Adsorbed layer on the triangular lattice, with a hard core, V₂, V₄ and V₅

The infinite triangular lattice consists of the integer points (x, y), with metric R² = x² + xy + y². Each site has an occupation n = 0 or 1, and H = Σ V nᵢnⱼ, counting each pair once, with couplings labelled by symmetry class. No two particles may form a pair of class 1. The particles model adatoms on the fcc hollow sites of a (111) face, ignoring any lower symmetry of the substrate.

class | R² | example | pairs per site
1 | 1 | (0,0) to (1,0) | 3
2 | 3 | (0,0) to (1,1) | 3
4 | 7 | (0,0) to (2,1) | 6
5 | 9 | (0,0) to (3,0) | 3

Bound the least energy per site E₀ at each coverage θ from 0 to close packing, for (V₂, V₄, V₅) = (−20, −10, 13), (3, 1, 2), (5, −3, 2), (3, −1, 1), (6, −1, 7), (4, 4, −3), (12, 3, −5) and (8, 4, −5).

With spatial averages θ = ⟨n⟩ and P = ⟨nᵢnⱼ⟩, the energy per site is E = 3V₂P₂ + 6V₄P₄ + 3V₅P₅. An inequality that holds in every state of a small cluster can be averaged over all the cluster's symmetry images. That makes it a linear constraint on these moments in any configuration, periodic or not. Below, a, b, c, … are the values on a cluster's sites, in order, and brackets give the classes of their pairs. Coexisting domains of two structures attain the chord between their points (θ, E). Kanamori's method proves a chord to be E₀ by writing E minus the chord as a sum of nonnegative terms.

For (−20, −10, 13), E = −60P₂ − 60P₄ + 39P₅. A search of periodic cells suggests these structures, with moments (θ, P₂, P₄, P₅):
I: the empty lattice; (0, 0, 0, 0); E = 0
II: particles only where x − y ≡ 0 mod 4 (4-site cell); (1/4, 1/12, 1/12, 0); E = −10
III: particles only where x − y ≡ 0, 3 mod 7 (7-site cell); (2/7, 4/21, 1/21, 2/21); E = −74/7
IV: particles only where x − y ≡ 0 mod 3 (3-site √3×√3 cell); (1/3, 1/3, 0, 1/3); E = −7

On the centred triangle a (0,0), b (3,0), c (1,1), d (0,3) [ac, bc, cd in class 2; ab, ad, bd in 5], the integer N = a+b−c+d has ⟨N⟩ = 2θ and ⟨N²⟩ = 4θ − 6P₂ + 6P₅, so N(N−1) ≥ 0 gives L₁ = θ − 3P₂ + 3P₅ ≥ 0.
On the 4-site cluster a (−1,−1), b (0,0), c (1,0), d (0,1) [bc, bd, cd excluded; ab in 2; ac, ad in 4], N = b+c+d−a has ⟨N⟩ = 2θ and ⟨N²⟩ = 4θ − 2P₂ − 4P₄, so N(N−1) ≥ 0 gives L₂ = θ − P₂ − 2P₄ ≥ 0.
Chord I–II is exact, as E + 40θ = 10L₁ + 30L₂ + 9P₅ ≥ 0.
On a (0,0), b (1,0), c (2,0), d (0,1), e (1,1), f (2,1) [ab, ad, bc, bd, be, ce, cf, de, ef excluded; cd in 2; af in 4], L₃ = ⟨(1−b)(1−c)(1−d)(1−e)(1−f) + f(1−a)(1−b)(1−d)⟩ = 1 − 4θ + P₂ − P₄ ≥ 0.
Chord II–III is exact, as E − (−16θ − 6) = 13L₁ + 27L₂ + 6L₃ ≥ 0.
On (0,0), (3,0), (1,1) [ac, bc in 2; ab in 5], (a+b−c)(a+b−c−1) ≥ 0 gives L₄ = θ − 2P₂ + P₅ ≥ 0.
Chord III–IV is exact, as E − (75θ − 32) = 14L₂ + 32L₃ + 39L₄ ≥ 0.
Also 1/3 − θ = (1/3)L₂ + (1/3)L₃ + P₄, so IV is close-packed.

So at chemical potential μ the ground state has θ = 1/4 for −40 < μ < −16 and θ = 2/7 for −16 < μ < 75. A linear program at fixed θ also bounds E₀, starting from the range that the one-site moment leaves each term alone (Fréchet's inequalities). The table gives its bound at the θ of II, III and IV as larger clusters are admitted, and the worst gap there, relative to |E| = 74/7 of III.

θ | 1/4 | 2/7 | 1/3 | gap
each term alone (Fréchet) | −30 | −240/7 | −40 | 312%
plus L on ≤ 3 sites | −45/2 | −180/7 | −30 | 218%
plus L on ≤ 4 sites | −10 | −80/7 | −40/3 | 60%
plus L on ≤ 6 sites | −10 | −74/7 | −7 | 0

For (3, 1, 2), E = 9P₂ + 6P₄ + 6P₅. The candidates are:
I: θ = 0, E = 0
V: particles only at (0,0), with periods (2,0), (0,2) (4-site 2×2 cell); (1/4, 0, 0, 0); E = 0
IV: θ = 1/3, E = 5

Chord I–V is exact, as E = 9P₂ + 6P₄ + 6P₅ ≥ 0.
On a (0,0), b (1,0), c (2,0), d (−1,1), e (0,1), f (2,1), g (0,2) [ab, ad, ae, bc, be, cf, de, eg excluded; bd, bf, bg, ce, dg, fg in 2; ac, ag, cg, ef in a further class 3, with R² = 4; af, cd in 4; df in 5], N = a+b+c+d+e+f−g has ⟨N⟩ = 5θ and ⟨N²⟩ = 7θ + 4P₄ + 2P₅, so (N−1)(N−2) ≥ 0 gives L₅ = 1 − 4θ + 2P₄ + P₅ ≥ 0.
Chord V–IV is exact, as E − (60θ − 15) = 9L₃ + 6L₅ + 3P₄ ≥ 0.
So θ = 1/4 for 0 < μ < 60. At θ = 1/3 the linear program's bound, with Fréchet's inequalities always kept, drops from 5 to 1 without L₃. No other single L matters there.

For (5, −3, 2), E = 15P₂ − 18P₄ + 6P₅. The candidates are:
I: θ = 0, E = 0
VI: particles only where 2x − y ≡ 0 mod 7 (7-site √7×√7 cell); (1/7, 0, 1/14, 0); E = −9/7
II: θ = 1/4, E = −1/4
VII: particles only where 3x − y ≡ 0, 2, 7, 9 mod 15 (15-site cell); (4/15, 1/9, 2/45, 1/45); E = 1
III: θ = 2/7, E = 18/7
IV: θ = 1/3, E = 7

Chord I–VI is exact, as E + 9θ = 9L₂ + 24P₂ + 6P₅ ≥ 0.
On a (0,0), b (1,0), c (2,0), d (0,1), e (1,1), f (2,1), g (0,2), k (1,2), l (2,2), add these lines, whose means follow the arrows:
  6(a + l) − 4(b + c + d + e + f + g + k) → −16θ
  7(bg + cd + ck + fg) + 4(bf + dk) − 6(ae + el) → 24P₂
  −6(af + ak + bl + dl) → −24P₄
  4(bk + cg + df) − 3(ac + ag + cl + gl) → 0, in class 3
Over 42 allowed states the least sum is −4, so L₆ = 1 − 4θ + 6P₂ − 6P₄ ≥ 0.
Chord VI–II is exact, as E − ((29/3)θ − 8/3) = L₂ + (8/3)L₆ + 6P₅ ≥ 0.
On a (1,−1), b (0,0), c (3,0), d (0,1), e (2,1), f (1,2), add:
  d − (a + b + c + e + f) → −4θ
  −(ad + df) → −2P₂
  2ae + ac + be + bf → 5P₄
  2af + bc → 3P₅
  cf − de → 0, in class 3
Over 25 allowed states the least sum is −1, so L₇ = 1 − 4θ − 2P₂ + 5P₄ + 3P₅ ≥ 0.
Chord II–VII is not proved: E − (75θ − 438/23) = (27/23)L₁ + (434/23)L₃ + (4/23)L₇ + (45/23)P₅ ≥ 0 falls 1/23 short, at moments (6/23, 2/23, 1/23, 0) for which no structure was found.
Chord VII–III is exact, as E − ((165/2)θ − 21) = (3/2)L₁ + (41/2)L₃ + (1/2)L₇ ≥ 0.
Chord III–IV is exact, as E − (93θ − 24) = 23L₃ + 3L₄ + L₇ ≥ 0.
So θ = 1/7 for −9 < μ < 29/3 and θ = 2/7 for 165/2 < μ < 93. This leaves out the structures next to an unproved chord. At θ = 1/3 the linear program's bound drops from 7 to 13/9 without L₃. No other single L matters there.

For (3, −1, 1), E = 9P₂ − 6P₄ + 3P₅. The candidates are:
I: θ = 0, E = 0
VI: θ = 1/7, E = −3/7
V: θ = 1/4, E = 0
IV: θ = 1/3, E = 4

Chord I–VI is exact, as E + 3θ = 3L₂ + 12P₂ + 3P₅ ≥ 0.
Chord VI–V is exact, as E − (4θ − 1) = L₆ + 3P₂ + 3P₅ ≥ 0.
Chord V–IV is exact, as E − (48θ − 12) = 11L₃ + L₇ ≥ 0.
So θ = 1/7 for −3 < μ < 4 and θ = 1/4 for 4 < μ < 48. At θ = 1/3 the linear program's bound drops from 4 to 11/9 without L₃. No other single L matters there.

For (6, −1, 7), E = 18P₂ − 6P₄ + 21P₅. The candidates are:
I: θ = 0, E = 0
VI: θ = 1/7, E = −3/7
V: θ = 1/4, E = 0
VIII: particles only at (0,0), (2,0), (4,0), (5,1), (0,2), (2,2), (1,4), with periods (3,3), (−3,6) (27-site 3√3×3√3 cell); (7/27, 2/27, 1/27, 0); E = 10/9
VII: θ = 4/15, E = 11/5
III: θ = 2/7, E = 36/7
IV: θ = 1/3, E = 13

Chord I–VI is exact, as E + 3θ = 3L₂ + 21P₂ + 21P₅ ≥ 0.
Chord VI–V is exact, as E − (4θ − 1) = L₆ + 12P₂ + 21P₅ ≥ 0.
Chord V–VIII is exact, as E − (120θ − 30) = 26L₃ + 4L₇ + 9P₅ ≥ 0.
Chord VIII–VII is not proved: E − (147θ − 852/23) = (27/23)L₁ + (733/23)L₃ + (119/23)L₇ + (45/23)P₅ ≥ 0 falls 1/23 short, at moments (6/23, 2/23, 1/23, 0) for which no structure was found.
Chord VII–III is exact, as E − ((309/2)θ − 39) = (3/2)L₁ + (67/2)L₃ + (11/2)L₇ ≥ 0.
Chord III–IV is exact, as E − (165θ − 42) = 36L₃ + 3L₄ + 6L₇ ≥ 0.
So θ = 1/7 for −3 < μ < 4, θ = 1/4 for 4 < μ < 120 and θ = 2/7 for 309/2 < μ < 165. This leaves out the structures next to an unproved chord. At θ = 1/3 the linear program's bound drops from 13 to 47/9 without L₃. No other single L matters there.

For (4, 4, −3), E = 12P₂ + 24P₄ − 9P₅. The candidates are:
I: θ = 0, E = 0
IX: particles only at (0,0), with periods (3,0), (0,3) (9-site 3×3 cell); (1/9, 0, 0, 1/9); E = −1
X: particles only at (0,0), (1,1), with periods (3,0), (0,3) (9-site 3×3 cell); (2/9, 1/9, 0, 2/9); E = −2/3
IV: θ = 1/3, E = 1

On (0,0), (3,0) [in class 5], L₈ = ⟨a(1−b)⟩ = θ − P₅ ≥ 0.
Chord I–IX is exact, as E + 9θ = 9L₈ + 12P₂ + 24P₄ ≥ 0.
On a (1,−1), b (2,−1), c (0,0), d (1,0), e (2,0), f (3,0), g (0,1), k (1,1), l (2,1), m (0,2), o (1,2), add:
  4o − (b + d + e + g + k + l + m) → −3θ
  bc + bk + ck + dl + dm + eg + eo + go + lm → 9P₂
  bm + fm − 4bo → −2P₄
  −cf − 5ao → −6P₅
  bg + bl + em + gl − 4do → 0, in class 3
Over 86 allowed states the least sum is −1, so L₉ = 1 − 3θ + 9P₂ − 2P₄ − 6P₅ ≥ 0.
Chord IX–X is exact, as E − (3θ − 4/3) = L₈ + (4/3)L₉ + (80/3)P₄ ≥ 0.
On a (0,0), b (2,0), c (3,0), d (0,1), e (1,1), f (2,1), g (0,2) [ad, bc, be, bf, cf, de, dg, ef, eg excluded; ae, bd, ce, fg in 2; ab, ag, bg, df in 3; af, cd, cg in 4; ac in 5], N = b+2c+d+e+f+g−a has ⟨N⟩ = 6θ and ⟨N²⟩ = 10θ + 6P₂ + 6P₄ − 4P₅, so (N−1)(N−2) ≥ 0 gives L₁₀ = 1 − 4θ + 3P₂ + 3P₄ − 2P₅ ≥ 0.
Chord X–IV is exact, as E − (15θ − 4) = L₈ + 4L₁₀ + 12P₄ ≥ 0.
So θ = 1/9 for −9 < μ < 3 and θ = 2/9 for 3 < μ < 15.

For (12, 3, −5), E = 36P₂ + 18P₄ − 15P₅. The candidates are:
I: θ = 0, E = 0
IX: θ = 1/9, E = −5/3
V: θ = 1/4, E = 0
IV: θ = 1/3, E = 7

Chord I–IX is exact, as E + 15θ = 15L₈ + 36P₂ + 18P₄ ≥ 0.
On a (1,−1), b (2,−1), c (0,0), d (1,0), e (2,0), f (3,0), g (0,1), k (1,1), l (2,1), m (−1,2), o (0,2), p (1,2), add:
  2a − (d + e + g + k + l + o) → −4θ
  3lo + bc + bk + ck + dl + do + eg + ep + gp → 11P₂
  fo + lm − 2(al + ao) → −2P₄
  −(bm + cf) − 3ap → −5P₅
  eo + gl − 2ak → 0, in class 3
Over 132 allowed states the least sum is −1, so L₁₁ = 1 − 4θ + 11P₂ − 2P₄ − 5P₅ ≥ 0.
Chord IX–V is exact, as E − (12θ − 3) = 3L₁₁ + 3P₂ + 24P₄ ≥ 0.
Chord V–IV is exact, as E − (84θ − 21) = (27/2)L₃ + (15/2)L₁₀ + 9P₄ ≥ 0.
So θ = 1/9 for −15 < μ < 12 and θ = 1/4 for 12 < μ < 84. At θ = 1/3 the linear program's bound drops from 7 to 4 without L₃. No other single L matters there.

For (8, 4, −5), E = 24P₂ + 24P₄ − 15P₅. The candidates are:
I: θ = 0, E = 0
IX: θ = 1/9, E = −5/3
X: θ = 2/9, E = −2/3
V: θ = 1/4, E = 0
IV: θ = 1/3, E = 3

Chord I–IX is exact, as E + 15θ = 15L₈ + 24P₂ + 24P₄ ≥ 0.
On the sites of L₁₁, add:
  2a − (d + e + g + k + l + o) → −4θ
  bc + bk + ck + dl + do + eg + ep + gp + lo → 9P₂
  fo + lm − (al + ao) → 0, in class 4
  −(bm + cf) − 3ap → −5P₅
  eo + gl − 2ak → 0, in class 3
Over 132 allowed states the least sum is −1, so L₁₂ = 1 − 4θ + 9P₂ − 5P₅ ≥ 0.
Chord IX–X is exact, as E − (9θ − 8/3) = (5/3)L₈ + (8/3)L₁₂ + 24P₄ ≥ 0.
Chord X–V is exact, as E − (24θ − 6) = 5L₁₀ + L₁₂ + 9P₄ ≥ 0.
Chord V–IV is exact, as E − (36θ − 9) = (3/2)L₃ + (15/2)L₁₀ + 3P₄ ≥ 0.
So θ = 1/9 for −15 < μ < 9, θ = 2/9 for 9 < μ < 24 and θ = 1/4 for 24 < μ < 36. At θ = 1/3 the linear program's bound drops from 3 to 17/6 without L₃. No other single L matters there.

The searches whose results were kept took 0.5 s, with candidate clusters and inequalities already listed.